Two strictly correlated electrons in a nanocrystal of 15 cubes

In continuous space, the density ρ is constant on unit cubes, listed with their lowest corners: A (1,1,0) 0.1, B (3,0,1) 0.6, C (1,1,1) 0.1, D (2,1,1) 0.1, E (3,1,1) 0.1, F (1,2,1) 0.1, G (2,2,1) 0.1, H (3,2,1) 0.1, J (1,3,1) 0.1, K (2,3,1) 0.1, L (1,1,2) 0.1, M (2,1,2) 0.1, P (2,2,2) 0.1, Q (0,3,2) 0.1, R (1,3,2) 0.1. Pairs at distance d repel with w = 1/d. V is the least mean repulsion of any plan, a joint distribution of the 2 positions with density ρ.

Bounds on V are rounded outwards (lower ones down, upper ones up). Gaps come from the printed numbers.

With ∫rρ = (5, 3.6, 3.4) and ∫r²ρ = 30.00, the mean d² of a pair is at most 2(30.00 − 49.52/2) ≈ 10.5, which would need a fixed centre of mass. As w is falling and convex in d², V ≥ 0.308.

A plan on cell centres becomes a continuous one, with the same distances, when all particles slide together across their cells. This one gives V ≤ 0.375:
probability | cells | d² | repulsion, rounded
0.1 | AM | 5 | 0.447
0.1 | BF | 8 | 0.354
0.1 | BG | 5 | 0.447
0.1 | BJ | 13 | 0.277
0.1 | BK | 10 | 0.316
0.1 | BP | 6 | 0.408
0.1 | BR | 14 | 0.267
0.1 | CH | 5 | 0.447
0.1 | DQ | 9 | 0.333
0.1 | EL | 5 | 0.447

For a lower bound, take any plan and round each coordinate up or down at random, independently and without bias, to a mesh of spacing h. That adds a variance of h²/6 on average, so if w″ ≤ κ the repulsion rises by at most κh²/6 for each pair and axis, or κh²/2 in all. Lowering 1/d to (3c² − d²)/(2c³) for d < c makes κ = 2/c³. Whatever the plan, each cell's weight goes equally to its corners, giving node occupations m. So for any potential u on the nodes, the rounded plan costs at least the mesh bound, Σmu + min(repulsion − Σu), minimized over all their configurations. For h = 1 and c = 3, with an optimal u rounded:
y = 1, z = 0, x = 1, 2: m = 0.0125, 0.0125; u = 0.081, 0.115
y = 2, z = 0, x = 1, 2: m = 0.0125, 0.0125; u = 0.091, 0.125
y = 0, z = 1, x = 3, 4: m = 0.075, 0.075; u = 0.124, 0.085
y = 1, z = 1, x = 1, 2, 3, 4: m = 0.025, 0.0375, 0.1, 0.0875; u = 0.115, 0.192, 0.19, 0.14
y = 2, z = 1, x = 1, 2, 3, 4: m = 0.0375, 0.0625, 0.05, 0.025; u = 0.128, 0.21, 0.215, 0.148
y = 3, z = 1, x = 1, 2, 3, 4: m = 0.025, 0.05, 0.0375, 0.0125; u = 0.093, 0.144, 0.159, 0.103
y = 4, z = 1, x = 1, 2, 3: m = 0.0125, 0.025, 0.0125; u = 0.038, 0.072, 0.072
y = 0, z = 2, x = 3, 4: m = 0.075, 0.075; u = 0.134, 0.1
y = 1, z = 2, x = 1, 2, 3, 4: m = 0.025, 0.05, 0.1125, 0.0875; u = 0.13, 0.207, 0.206, 0.151
y = 2, z = 2, x = 1, 2, 3, 4: m = 0.0375, 0.0875, 0.075, 0.025; u = 0.138, 0.225, 0.229, 0.163
y = 3, z = 2, x = 0, 1, 2, 3, 4: m = 0.0125, 0.05, 0.075, 0.05, 0.0125; u = 0.048, 0.103, 0.154, 0.169, 0.118
y = 4, z = 2, x = 0, 1, 2, 3: m = 0.0125, 0.0375, 0.0375, 0.0125; u = 0.006, 0.048, 0.085, 0.086
y = 1, z = 3, x = 1, 2, 3: m = 0.0125, 0.025, 0.0125; u = 0.095, 0.151, 0.153
y = 2, z = 3, x = 1, 2, 3: m = 0.0125, 0.0375, 0.025; u = 0.103, 0.17, 0.163
y = 3, z = 3, x = 0, 1, 2, 3: m = 0.0125, 0.025, 0.025, 0.0125; u = 0.029, 0.075, 0.12, 0.118
y = 4, z = 3, x = 0, 1, 2: m = 0.0125, 0.025, 0.0125; u = 0, 0.029, 0.054
Rounded down, Σmu is 0.2882 and the minimum is 0.0224, with particles at (3, 2, 1) and (2, 2, 3).

Finer meshes, with upper bounds from sliding plans across cells of side h (the best of which stands for V in gap/V), give
h | nodes | c | mesh bound | κh²/2, rounded up | V ≥ | V ≤ | gap/V | time
1 | 53 | 3 | 0.310 | 0.038 | 0.272 | 0.375 | 30% | 0.02 s
1/2 | 247 | 2.8 | 0.330 | 0.012 | 0.318 | 0.350 | 9.3% | 0.09 s
1/3 | 673 | 2.7 | 0.3351 | 0.0057 | 0.3294 | 0.3454 | 4.7% | 0.5 s
1/4 | 1421 | 2.6 | 0.3376 | 0.0036 | 0.3340 | 0.3436 | 2.8% | 3 s

Averages over the finest plan (uncertified):
one electron in | its partner's position | distance
A, around (1.5, 1.5, 0.5) | (2.9, 1.8, 2.4) | 2.6
B, around (3.5, 0.5, 1.5) | (1.9, 2.8, 1.8) | 3.0
C, around (1.5, 1.5, 1.5) | (3.7, 1.7, 1.7) | 2.6
D, around (2.5, 1.5, 1.5) | (1.6, 3.1, 2.3) | 3.0
E, around (3.5, 1.5, 1.5) | (0.9, 2.4, 2.1) | 3.1
F, around (1.5, 2.5, 1.5) | (3.7, 0.6, 1.6) | 3.0
G, around (2.5, 2.5, 1.5) | (3.2, 0.3, 1.7) | 2.7
H, around (3.5, 2.5, 1.5) | (1.5, 1.3, 1.9) | 2.6
J, around (1.5, 3.5, 1.5) | (3.3, 0.8, 1.8) | 3.3
K, around (2.5, 3.5, 1.5) | (2.9, 0.6, 1.8) | 3.0
L, around (1.5, 1.5, 2.5) | (3.6, 1.7, 1.2) | 2.7
M, around (2.5, 1.5, 2.5) | (2.2, 2.1, 0.8) | 2.7
P, around (2.5, 2.5, 2.5) | (2.9, 0.6, 1.0) | 2.8
Q, around (0.5, 3.5, 2.5) | (3.0, 1.5, 1.5) | 3.4
R, around (1.5, 3.5, 2.5) | (3.1, 0.9, 1.3) | 3.4